Relaxation rate of a birth–death process with cooperatively repressed production

A count n = 0, 1, 2, … rises by one at rate b(n) = 4n + 10/(n² + 4) (division + cooperatively repressed production) and falls by one at rate d(n) = 0.2n(n − 1) + 2n/(n + 1) (pairwise competition + Michaelis–Menten removal). Bound the generator's gap Δ, with no cut-off on n.

Bounds are rounded outwards (lower ones down, upper ones up), and the constant B in Hardy's inequality is rounded up. Percentages come from the printed bounds.

For any observable f, the differences f(n+1) − f(n) decay under a tridiagonal matrix whose row n is −d(n), a(n) = b(n) + d(n+1), −b(n+1). Constants drop out, so its lowest level is Δ. A positive trial vector with successive ratios v(n) gives Chen's Barta-type bound Δ ≥ inf κ(n), κ = a(n) − d(n)/v(n−1) − b(n+1)v(n).
With v = 1, κ = (2n⁷ − 10n⁶ − 66n⁵ − 252n⁴ − 536n³ − 648n² − 1010n − 500)/[5(n + 2)(n + 1)(n² + 2n + 5)(n² + 4)], and runs −2.5, −151/60, −2.55, −158/65, −2.18, −1.86, …. Its least value is at n = 2, and gives no bound.

From π(n+1)/π(n) = b(n)/d(n+1), the equilibrium π runs 6.4×10⁻⁷, 1.6×10⁻⁶, 5.6×10⁻⁶, 0.000019, 0.000061, 0.00018, 0.00047, 0.0011, 0.0024, 0.0048, 0.0088, 0.015, 0.023, 0.034, 0.046, 0.058, 0.070, 0.080, 0.086, 0.088, 0.086, 0.080, …, with median 19. Hardy's inequality gives Δ ≥ 1/(4B), where B is the largest product of a tail's probability and the resistance Σ1/(πb) between it and the median. From the unrounded π, the largest on each side are 6.44×10⁻⁷ × 749881 for n ≤ 0 and 0.245 × 0.602 for n ≥ 23. So Δ ≥ 1/(4 × 0.483) ≥ 0.517.

To force κ ≥ x, take p(n) = b(n+1)v(n) from the pivots p(n) = a(n) − x − b(n)d(n)/p(n−1). Long values of b, d and a are shown to five digits, but used unrounded:
n | b | d | a | p at x = 1.8, rounded down | at 1.81, up
0 | 2.5 | 0 | 3.5 | 1.7 | 1.69
1 | 6 | 1 | 116/15 | 2.403 | 2.374
2 | 9.25 | 26/15 | 11.95 | 3.477 | 3.387
3 | 166/13 | 2.7 | 218/13 | 5.053 | 4.781
4 | 16.5 | 4 | 133/6 | 7.305 | 6.553
5 | 590/29 | 17/3 | 5696/203 | 10.47 | 8.657
6 | 24.25 | 54/7 | 34.4 | 14.73 | 10.99
7 | 1494/53 | 10.15 | 41.166 | 19.94 | 13.33
8 | 1093/34 | 584/45 | 8219/170 | 25.62 | 15.24
9 | 614/17 | 16.2 | 55.936 | 31.29 | 15.74
10 | 2085/52 | 218/11 | 9973/156 | 36.73 | 11.64
11 | 44.08 | 143/6 | 72.326 | 41.92 | −19.73
12 | 3557/74 | 1836/65 | 81.125 | 46.93 | –
13 | 9006/173 | 1157/35 | 90.324 | 51.85 | –
14 | 56.05 | 574/15 | 99.925 | 56.75 | –
15 | 60.044 | 43.875 | 109.93 | 61.7 | –
16 | 1665/26 | 848/17 | 120.33 | 66.75 | –
17 | 68.034 | 2533/45 | 131.13 | 71.95 | –
18 | 72.030 | 5994/95 | 142.33 | 77.36 | –
19 | 5550/73 | 70.3 | 153.93 | – | –
As p(18) ≥ b(19), continue with v = 1. Then κ(19 + j) − 1.8 ≥ (2j⁷ + 247j⁶ + 12885j⁵ + 366295j⁴ + 6083673j³ + 58312188j² + 291919170j + 559692400)/[5(j + 21)(j + 20)(j² + 38j + 365)(j² + 40j + 404)] ≥ 0, so Δ ≥ 1.8. The pivot −19.73 shows that a finite block has a level at or below 1.81, so Δ ≤ 1.81.

The same two tests, with x optimized:
pivots kept | tail v | Δ ≥ | Δ ≤ | width over the best upper bound | seconds
4 | 1 | none | 1.903 | – | 0.4
8 | 1 | none | 1.8144 | – | 0.4
12 | 1 | 0.0579 | 1.8095 | 97% | 0.4
16 | 1 | 1.33 | 1.80876 | 26% | 0.4
20 | 1 | 1.80763 | 1.80855 | 0.051% | 0.4
24 | 1 | 1.80830 | 1.80844 | 0.0077% | 0.4
28 | 1 | 1.80836 | 1.80840 | 0.0022% | 0.4

So 1.80836 ≤ Δ ≤ 1.80840, a width of 0.0022% of the upper bound. Hardy reaches 29% of that bound. The test function n has ⟨b⟩/Var n ≈ 77.9/20.6, about 2.09 times that bound (uncertified).